Mean-field theory and entanglement in the transverse-field Ising model on an open chain of five sites

Each site has a spin ½ with Pauli matrices X, Y, Z, and a string is a product of these. Is the lowest energy of a product of single-site states also a lower bound on the lowest eigenvalue E₀?
  (a) H = −3Z₁Z₂ − 3Z₂Z₃ − 3Z₃Z₄ − 3Z₄Z₅ − 4X₁ − 4X₂ − 4X₃ − 4X₄ − 4X₅
  (b) H = −2Z₁Z₂ − 2Z₂Z₃ − 2Z₃Z₄ − 2Z₄Z₅ − 5X₁ − 5X₂ − 5X₃ − 5X₄ − 5X₅

Bounds are rounded outwards (lower ones down, upper ones up). Percentages come from the rounded numbers as printed.

(a) Such a product, with Bloch vectors (xᵢ, yᵢ, zᵢ), has the energy E = −3z₁z₂ − 3z₂z₃ − 3z₃z₄ − 3z₄z₅ − 4x₁ − 4x₂ − 4x₃ − 4x₄ − 4x₅. Each vector has length at most 1, so with one Lagrange multiplier for each site,
  L = 5(x₁² + z₁²) + 6(x₂² + z₂²) + 6(x₃² + z₃²) + 6(x₄² + z₄²) + 5(x₅² + z₅²) ≤ 28,
and completing the squares gives
  2E + L + 72/5 = (2/3)(3x₂ − 2)² + (2/3)(3x₃ − 2)² + (2/3)(3x₄ − 2)² + (1/5)(5x₁ − 4)² + (1/5)(5x₅ − 4)² + (1/5)(5z₁ − 3z₂)² + (1/5)(−3z₄ + 5z₅)² + (3/35)(7z₂ − 5z₃)² + (3/35)(−5z₃ + 7z₄)² + (12/7)z₃².
So every product of single-site states, and every mixture of them, has E ≥ −(28 + 72/5)/2 = −106/5 = −21.2.

Now allow entanglement, and start from the state with X₁ = X₂ = X₃ = X₄ = X₅ = 1. With c = cos θ and s = sin θ, U = exp(iθG/2) has U†PU = cP + i·sPG if P anticommutes with G. Apply U in turn for
  G = Y₁Z₂, c₁ = 12/13, s₁ = 5/13
  G = Z₂Y₃, c₂ = 12/13, s₂ = 5/13
  G = Z₃Y₄, c₃ = 12/13, s₃ = 5/13
  G = Z₄Y₅, c₄ = 12/13, s₄ = 5/13
Only products of the fixed strings have nonzero means in the starting state, so ⟨Z₁Z₂⟩ = s₁ = 5/13, ⟨Z₂Z₃⟩ = s₂ = 5/13, ⟨Z₃Z₄⟩ = s₃ = 5/13, ⟨Z₄Z₅⟩ = s₄ = 5/13, ⟨X₁⟩ = c₁ = 12/13, ⟨X₂⟩ = c₁c₂ = 144/169, ⟨X₃⟩ = c₂c₃ = 144/169, ⟨X₄⟩ = c₃c₄ = 144/169, ⟨X₅⟩ = c₄ = 12/13. This gives ⟨H⟩ = −3·(5/13) − 3·(5/13) − 3·(5/13) − 3·(5/13) − 4·(12/13) − 4·(144/169) − 4·(144/169) − 4·(144/169) − 4·(12/13) = −3756/169 ≤ −22.2248. That is 4.8% deeper than the bound on products. So mean-field theory gives no lower bound, and every ground state is entangled.

On any set of mutually anticommuting strings P, Σ⟨P⟩² ≤ 1, because the operator Σ⟨P⟩P has the mean Σ⟨P⟩² and squares to that same number. These inequalities can be added with weights. The weighted sets
  4 × {Z₁Z₂, X₁}
  1 × {Z₁Z₂, X₂}
  3 × {Z₂Z₃, X₂}
  2 × {Z₂Z₃, X₃}
  2 × {Z₃Z₄, X₃}
  3 × {Z₃Z₄, X₄}
  1 × {Z₄Z₅, X₄}
  4 × {Z₄Z₅, X₅}
add up to 5⟨Z₁Z₂⟩² + 5⟨Z₂Z₃⟩² + 5⟨Z₃Z₄⟩² + 5⟨Z₄Z₅⟩² + 4⟨X₁⟩² + 4⟨X₂⟩² + 4⟨X₃⟩² + 4⟨X₄⟩² + 4⟨X₅⟩² ≤ 20. By Cauchy–Schwarz, with each squared coupling divided by its coefficient in that sum,
  ⟨H⟩² ≤ 20·(9/5 + 9/5 + 9/5 + 9/5 + 16/4 + 16/4 + 16/4 + 16/4 + 16/4) = 544,
so all states have ⟨H⟩ ≥ −4√34 ≥ −23.3239.

Hence −23.3239 ≤ E₀ ≤ −22.2248, a gap of 4.9% of the trial energy's depth below the spectrum's mean (at 0). Numerically (uncertified) E₀ ≈ −22.2878, so the lower bound has 94% of the slack.

(b) Here E = −2z₁z₂ − 2z₂z₃ − 2z₃z₄ − 2z₄z₅ − 5x₁ − 5x₂ − 5x₃ − 5x₄ − 5x₅. With
  L = 5(x₁² + z₁²) + 5(x₂² + z₂²) + 5(x₃² + z₃²) + 5(x₄² + z₄²) + 5(x₅² + z₅²) ≤ 25,
we have
  2E + L + 25 = 5(x₁ − 1)² + 5(x₂ − 1)² + 5(x₃ − 1)² + 5(x₄ − 1)² + 5(x₅ − 1)² + (1/5)(5z₁ − 2z₂)² + (1/5)(−2z₄ + 5z₅)² + (1/105)(21z₂ − 10z₃)² + (1/105)(−10z₃ + 21z₄)² + (65/21)z₃².
So every product of single-site states has E ≥ −(25 + 25)/2 = −25.

Now allow entanglement, and start from the state with X₁ = X₂ = X₃ = X₄ = X₅ = 1. Apply U in turn for
  G = Y₁Z₂, c₁ = 40/41, s₁ = 9/41
  G = Z₂Y₃, c₂ = 40/41, s₂ = 9/41
  G = Z₃Y₄, c₃ = 40/41, s₃ = 9/41
  G = Z₄Y₅, c₄ = 40/41, s₄ = 9/41
Then ⟨Z₁Z₂⟩ = s₁ = 9/41, ⟨Z₂Z₃⟩ = s₂ = 9/41, ⟨Z₃Z₄⟩ = s₃ = 9/41, ⟨Z₄Z₅⟩ = s₄ = 9/41, ⟨X₁⟩ = c₁ = 40/41, ⟨X₂⟩ = c₁c₂ = 1600/1681, ⟨X₃⟩ = c₂c₃ = 1600/1681, ⟨X₄⟩ = c₃c₄ = 1600/1681, ⟨X₅⟩ = c₄ = 40/41. This gives ⟨H⟩ = −2·(9/41) − 2·(9/41) − 2·(9/41) − 2·(9/41) − 5·(40/41) − 5·(1600/1681) − 5·(1600/1681) − 5·(1600/1681) − 5·(40/41) ≤ −25.7894. That is 3.2% deeper than the bound on products, so the ground state is entangled.

The weighted sets
  4 × {Z₁Z₂, X₁}
  1 × {Z₁Z₂, X₂}
  3 × {Z₂Z₃, X₂}
  2 × {Z₂Z₃, X₃}
  2 × {Z₃Z₄, X₃}
  3 × {Z₃Z₄, X₄}
  1 × {Z₄Z₅, X₄}
  4 × {Z₄Z₅, X₅}
add up to 5⟨Z₁Z₂⟩² + 5⟨Z₂Z₃⟩² + 5⟨Z₃Z₄⟩² + 5⟨Z₄Z₅⟩² + 4⟨X₁⟩² + 4⟨X₂⟩² + 4⟨X₃⟩² + 4⟨X₄⟩² + 4⟨X₅⟩² ≤ 20. By Cauchy–Schwarz,
  ⟨H⟩² ≤ 20·(4/5 + 4/5 + 4/5 + 4/5 + 25/4 + 25/4 + 25/4 + 25/4 + 25/4) = 689,
so all states have ⟨H⟩ ≥ −√689 ≥ −26.2489.

Hence −26.2489 ≤ E₀ ≤ −25.7894, a gap of 1.8% of the trial energy's depth below the spectrum's mean (at 0). Numerically E₀ ≈ −25.8040, so the lower bound has 97% of the slack.